Rotational levels of ²⁰⁵Tl¹⁹F⁺ up to J = 80

For the ²Σ⁺ state of ²⁰⁵Tl¹⁹F⁺, with electron spin ignored, let ρ = r/(2.132 Å) > 0 be the scaled bond length and z = 1 − 1/ρ. At rotational quantum number J, in cm⁻¹,

H_J = 0.2133(−d²/dρ² + J(J + 1)/ρ²) + V, V = 91400z² − 399000z³ + 397000z⁴ − 568000z⁵ + 9100000z⁶.

The constant B = 0.2133 belongs to the reduced mass 17.387 u. V was fitted to B3LYP/def2-TZVPP energies from 1.98 to 2.45 Å (rms error 0.4 cm⁻¹ about its unrounded minimum) and made to keep a single well outside that range; the rounded numbers define H_J.

Bound the lowest eigenvalue E(J) for J ≤ 80, and the rotational constant B₀ = 0.2133⟨1/ρ²⟩ of the J = 0 state. All claims are about this model, not about experiment.

Bounds, including the coefficients of linear ones, the range of B₀'s percentage change and any figure marked "at least", are rounded outwards (lower ones down, upper ones up). Gaps and percentages come from the printed numbers.

By Sturm's theorem V ≥ 38230(z − 0.00204)² − 0.28 for all z < 1. The right side is Kratzer's potential, 38230/ρ² − 76304.02/ρ + 38073.9. Its 1/ρ² term joins the centrifugal one, leaving a Coulomb problem at any J. With g = 38230/0.2133 = 179231.130 and n = ½ + √(g + (J + ½)²),

E(J) ≥ 38230·0.99796²·(1 − g/n²) − 0.28.

At J = 0, n = 423.857272 and E ≥ 89.5; at J = 80, n = 431.442432 and E ≥ 1413.4. The curve 38000(z − 0.002)² − 1, also under V and with its own g = 178152.836, gives a lower bound β on the next level when n is raised by 1.

Trial functions ρ^p exp(−bρ) have rational moments. For J = 0 take p = 642.3 and b = 638, so that (1284.6 − k)⟨zᵏ⁺¹⟩ = (8.6 − 2k)⟨zᵏ⟩ + k⟨zᵏ⁻¹⟩ and ⟨z⟩ = 0.00669, ⟨z²⟩ = 0.0008135, ⟨z³⟩ = 1.34×10⁻⁵, ⟨z⁴⟩ = 1.93×10⁻⁶, ⟨z⁵⟩ = 4.26×10⁻⁸ and ⟨z⁶⟩ = 7.50×10⁻⁹. The kinetic energy is 0.2133·638²/1283.6 = 67.64 and ⟨V⟩ = 74.35 − 5.33 + 0.77 − 0.02 + 0.07. The sum ε, rounded up below, is an upper bound, and with the variance σ² Temple's lower bound is ε − σ²/(β − ε).

J | Kratzer's bound | p | b | ε | σ² | β | Temple's bound
0 | 89.5 | 642.3 | 638 | 137.5 | 447 | 266.6 | 134.0
20 | 178.2 | 638 | 633 | 225.9 | 448 | 354.7 | 222.3
40 | 433.5 | 626.84 | 620 | 481.5 | 449 | 608.2 | 477.8
60 | 848.8 | 603.9 | 594 | 901.0 | 462 | 1020.5 | 897.0
80 | 1413.4 | 570.2 | 556 | 1478.5 | 478 | 1581 | 1473.7

At J = 80 the gap between the bounds, relative to the rotational energy 1341, is 4.9% with Kratzer's curve (200 ms) and 0.36% with Temple's (90 ms, given β). Mixing in the powers ρ^(p−2) to ρ^(p+2) gives [1477.719, 1477.791], or 0.0054% (4 ms, given β, p and b), and with ρ^(p−4) to ρ^(p+4) the gap is 6.9×10⁻⁵% (7 ms). Those nine functions give 136.93774 ≤ E(0) ≤ 136.93824, 225.29399 ≤ E(20) ≤ 225.29450, 480.86568 ≤ E(40) ≤ 480.86626, 900.35364 ≤ E(60) ≤ 900.35432 and 1477.78437 ≤ E(80) ≤ 1477.78530.

H_J is linear in λ = J(J + 1), so E is a minimum of linear functions and concave in λ. It lies above the chord from λ = 0 to 6480, and below the line given by the J = 0 trial function, whose ⟨1/ρ²⟩ is 1276²/(1284.6·1283.6). For all 81 values of J at once,

136.937 + 0.20692λ ≤ E(J) ≤ 137.5 + 0.210618λ.

At J = 40 (λ = 1640) this reads 476.2858 ≤ E ≤ 482.91352. The chord loses 4.6 there, against 47 for Kratzer's curve.

B₀ is the slope at λ = 0, so it lies between the slopes of the chords on either side. The operator is just as well defined for the unphysical λ = ±¼. Thirteen functions give E ≥ 136.8855513 at λ = −¼, E ≤ 136.9382023 at 0 and E ≥ 136.9908492 at ¼, so 0.210587 ≤ B₀ ≤ 0.210604. Zero-point motion thus changes the rotational constant of ²⁰⁵Tl¹⁹F⁺ by −1.272% to −1.263%. Dunham's first-order estimate, with ω = 2√(0.2133·91400) and a₁ = −399000/91400 − 2, is B + 3B²(1 + a₁)/ω = 0.2106775, too high by at least 7.3×10⁻⁵.

Concavity also makes the rigid rotor E(0) + B₀λ an upper bound. Its certified excess, beside the usual centrifugal estimate (0.2133²/91400)λ², is:

J | excess | estimate
20 | [0.0897, 0.0980] | 0.08781
40 | [1.434, 1.464] | 1.3388
60 | [7.331, 7.396] | 6.668
80 | [23.75, 23.87] | 20.90

At J = 80 the estimate is too low by at least 2.8.

Gaps and ratios use the printed bounds unless stated. Intermediate decimals and uncertified values are each rounded from full precision.